A particle in an octomino

· · A ·
B · C ·
D E F G
· · H ·

A to H are unit squares. Bound the lowest eigenvalue λ of the continuum −∇² in the lettered region, with ψ = 0 on its walls. Then bound the probabilities of some well-occupied squares.

Bounds, including those on probabilities, are rounded outwards (lower ones down, upper ones up). Gaps and the probabilities' ranges come from the printed bounds.

Enlarging the region lowers λ, so the enclosing 4×4 box gives λ ≥ π²(1/16 + 1/16) ≥ 1.233. Rounding it into a disc of the same area 8 also lowers it (Faber–Krahn), so λ ≥ 2.4048²π/8 ≥ 2.271. Along a wall-to-wall chord of length ℓ, the kinetic energy is at least π²/ℓ² per unit probability. Summed over the axis-parallel chords through a point, 1/ℓ² is 1/16 + 1/16 = 1/8 in F; 1/16 + 1/4 = 5/16 in D; 1/16 + 1 = 17/16 in A, C, E, G and H; 1/4 + 1 = 5/4 in B. So λ ≥ π²/8 ≥ 1.233.

The inscribed 1×4 rectangle ACFH gives λ ≤ 17π²/16 ≤ 10.49. A better trial state mixes the normalized ground states of three rectangles, each extended by zero: u₁ on ACFH (1×4, level 10.49), u₂ on DEFG (4×1, level 10.49) and u₃ on BD (1×2, level 12.34). Where they overlap, (∫uᵢuⱼ, ∫∇uᵢ·∇uⱼ) is (0.335, 0.415) for u₁u₂; (0.144, 0.445) for u₂u₃. These are rounded to the safe side, and ψ = 5u₁ + 5u₂ + u₃ has ∫ψ² ≥ 69.19 and ∫|∇ψ|² ≤ 562.04, so λ ≤ 8.124.

Hersch's method gives each shared edge its own number p, and adds p∫ψ² over that edge to the energy on one side and −p∫ψ² on the other, which changes nothing in total. Each square then separates into intervals with these Robin coefficients at their ends (∞ at walls), and λ is at least the lowest square's level. The table gives each interval's two coefficients and its ground state, with rounded constants and coordinates measured within the square, and adds up the exact levels, each rounded down.

square | x ends: ground state | y ends: ground state | level ≥
A | (∞, ∞): sin(πx) | (−2, ∞): sinh(1.92(1−y)) | 9.86 − 3.67 = 6.19
B | (∞, ∞): sin(πx) | (−2, ∞): sinh(1.92(1−y)) | 9.86 − 3.67 = 6.19
C | (∞, ∞): sin(πx) | (−2, 2): exp(−2y) | 9.86 − 4.00 = 5.86
D | (∞, −0.7): sin(0.921x) | (∞, 2): sin(2.29y) | 0.84 + 5.23 = 6.07
E | (0.7, −1.9): cosh(1.94x + 0.38) | (∞, ∞): sin(πy) | −3.76 + 9.86 = 6.10
F | (1.9, 2): cos(1.70x − 0.84) | (2, 2): cos(1.72y − 0.86) | 2.90 + 2.96 = 5.86
G | (−2, ∞): sinh(1.92(1−x)) | (∞, ∞): sin(πy) | −3.67 + 9.86 = 6.19
H | (∞, ∞): sin(πx) | (∞, −2): sinh(1.92y) | 9.86 − 3.67 = 6.19

Hence λ ≥ 5.86, set by C and F. Subdividing tightens this. Each row below uses the optimal p on its grid for the lower bound, and Rayleigh–Ritz with piecewise biquadratic functions for the upper one. Graded parts grow as 1:3:5:… from both ends.

parts per side | numbers p | functions | lower | upper | gap/upper | time
1 | 7 | 15 | 5.94 | 6.77 | 12% | 4 ms
2 equal | 46 | 93 | 5.94 | 6.70 | 11% | 9 ms
4 equal | 220 | 441 | 6.22 | 6.62 | 6.0% | 20 ms
8 equal | 952 | 1905 | 6.40 | 6.59 | 2.9% | 60 ms
8 graded | 952 | 1905 | 6.487 | 6.568 | 1.2% | 60 ms
16 graded | 3952 | 7905 | 6.540 | 6.564 | 0.37% | 0.4 s

The certificate's 5.86 closes 84% of the gap between Faber–Krahn's 2.271 and the upper bound 6.564.

Add a potential ±v where the ground state has probability P. As a trial state it gives λ(±v) ≤ λ ± vP, so with λ ≤ 6.564, Hersch's lower bounds on λ(+v) and λ(−v) confine P.

place | v | λ(+v) ≥ | λ(−v) ≥ | proved range of P | best trial state
F | 2 | 7.812 | 5.117 | 62.4% to 72.4% | 67.9%
E | 2 | 6.672 | 6.301 | 5.4% to 13.2% | 8.8%
C | 2 | 6.666 | 6.313 | 5.1% to 12.6% | 8.4%
H | 2 | 6.647 | 6.356 | 4.1% to 10.4% | 7.1%